Hyperradial lower bounds for the N–N–N trimer, with and without a three-body force

Three point particles, N–N–N (N is a nucleon with a spin-averaged force), are at rest in the continuum with no orbital angular momentum, symmetric in their positions. They have ħ²/2m = 20.735, and the model potential
v(r) = 600 exp(−5r) − 564 exp(−2.5r).
A three-body term W exp(−(ρ/0.8)²) depends on the hyperradius, ρ² = Σ|rᵢ − R|², where R is the centre of mass. Energies are in MeV and lengths in fm. Bound the ground-state energy E for W = −100, 0 and 30.

Bounds are rounded outwards (lower ones down, upper ones up), with Hall–Post levels rounded down and the K = 0 averages up. Gaps come from the printed numbers.

Pairs. With its coefficients rounded (the levels use them unrounded), an exact identity for the kinetic energy reads 27.65 (p₁₂² + p₁₃² + p₂₃²), with p₁₂ = (p₁ − p₂)/2 and likewise (Hall–Post). The pairs' lowest levels then give E ≥ 3 × (−8.72) = −26.16 for W ≥ 0, and a negative W can be added at its full depth.

The hyperradial bound. At fixed ρ, let U(ρ) be the lowest level of 20.735(ℒ² + 15/4)/ρ² + Σv, where the hyperangular Laplacian ℒ² is K(K + 4) on harmonics of degree K. Replacing that operator by U can only lower H, so E is above the lowest level of −20.735 d²/dρ² + U plus the three-body term. Truncating the harmonics would overestimate U. Instead, the harmonics left out lend their excess kinetic energy to the pairs, a share γ to each. With P the projector on those kept, v becomes the Schur complement [P(v + γ)⁻¹P]⁻¹ − γ, which underestimates U. Any fixed K fails far out. There one cuts a cap around each pair's collisions, with Neumann edges, and solves that pair alone, which holds for all larger ρ too. Below, the average over shapes is an uncertified overestimate of U, and the rest are lower bounds; a dash leaves it to the caps.
ρ | K = 0 average | K ≤ 6 | K ≤ 16 | K ≤ 36 | K ≤ 96 | caps
0.4 | 123.8 | 123.5 | 123.6 | 123.6 | 123.6 | −398.8
0.5 | −18.88 | −19.04 | −19.00 | −19.00 | −19.00 | −400.4
0.8 | −94.09 | −94.32 | −94.25 | −94.25 | −94.25 | −397.7
1 | −78.43 | −79.01 | −78.93 | −78.93 | −78.93 | −303.8
1.3 | −50.55 | −52.14 | −52.02 | −52.01 | −52.01 | −198.8
1.7 | −26.24 | −30.04 | −29.18 | −29.17 | −29.17 | −114.8
2.4 | −8.32 | – | −12.78 | −12.76 | −12.76 | −48.87
4 | −0.23 | – | −5.27 | −4.44 | −4.43 | −12.26
6 | 0.62 | – | – | −2.38 | −2.34 | −5.08
11 | 0.39 | – | – | – | −1.20 | −1.86
30 | 0.08 | – | – | – | – | −0.88
The well's bottom is at least −95.55, near ρ = 0.76. Concavity in v carries the bounds between grid points, and the radial problem uses a fine step function below them, or below the 15/4 term plus Σ min v where that is higher.

Lower bounds on E, each with its gap to the best upper bound (under Results), relative to that bound's size. Except for Hall–Post, a time covers only that row's new bounds on U, without the radial problem:
method | W = −100 | W = 0 | W = 30 | time
Hall–Post | −126.16 (230%) | −26.16 (16%) | −26.16 (36%) | 0.02 s
caps and min v | −222 (480%) | −202 (792%) | −196 (919%) | 7.2 s
K ≤ 6 | −55.4 (45%) | −49.4 (118%) | −48.3 (151%) | 1.8 s
K ≤ 16 | −38.53 (0.73%) | −22.97 (1.5%) | −19.60 (1.9%) | 2.5 s
K ≤ 36 | −38.52 (0.71%) | −22.91 (1.2%) | −19.51 (1.5%) | 4.5 s
K ≤ 96 | −38.52 (0.71%) | −22.91 (1.2%) | −19.51 (1.5%) | 13 s
At W = 0 the hyperradial bound passes Hall–Post at K ≤ 16.

Temple's bound is not used, as ⟨H²⟩ was not available in closed form. Upper bounds ⟨H⟩ come from sums of correlated Gaussians, each timed from an already tuned start:
W | Gaussians | ⟨H⟩ | time
−100 | 16 | −38.25 | 1.3 s
−100 | 48 | −38.25 | 14 s
0 | 16 | −22.64 | 1.2 s
0 | 48 | −22.64 | 12 s
30 | 16 | −19.23 | 1.1 s
30 | 48 | −19.23 | 13 s

Results. The deepest pair is in [−0.8192, −0.8191]. For W = −100, −38.52 ≤ E ≤ −38.25 (the trial state's rms ρ is 1.35); a function of ρ alone reaches −37.0. For W = 0, −22.91 ≤ E ≤ −22.64 (the trial state's rms ρ is 1.67); a function of ρ alone reaches −20.8. For W = 30, −19.51 ≤ E ≤ −19.23 (the trial state's rms ρ is 1.79); a function of ρ alone reaches −17.2.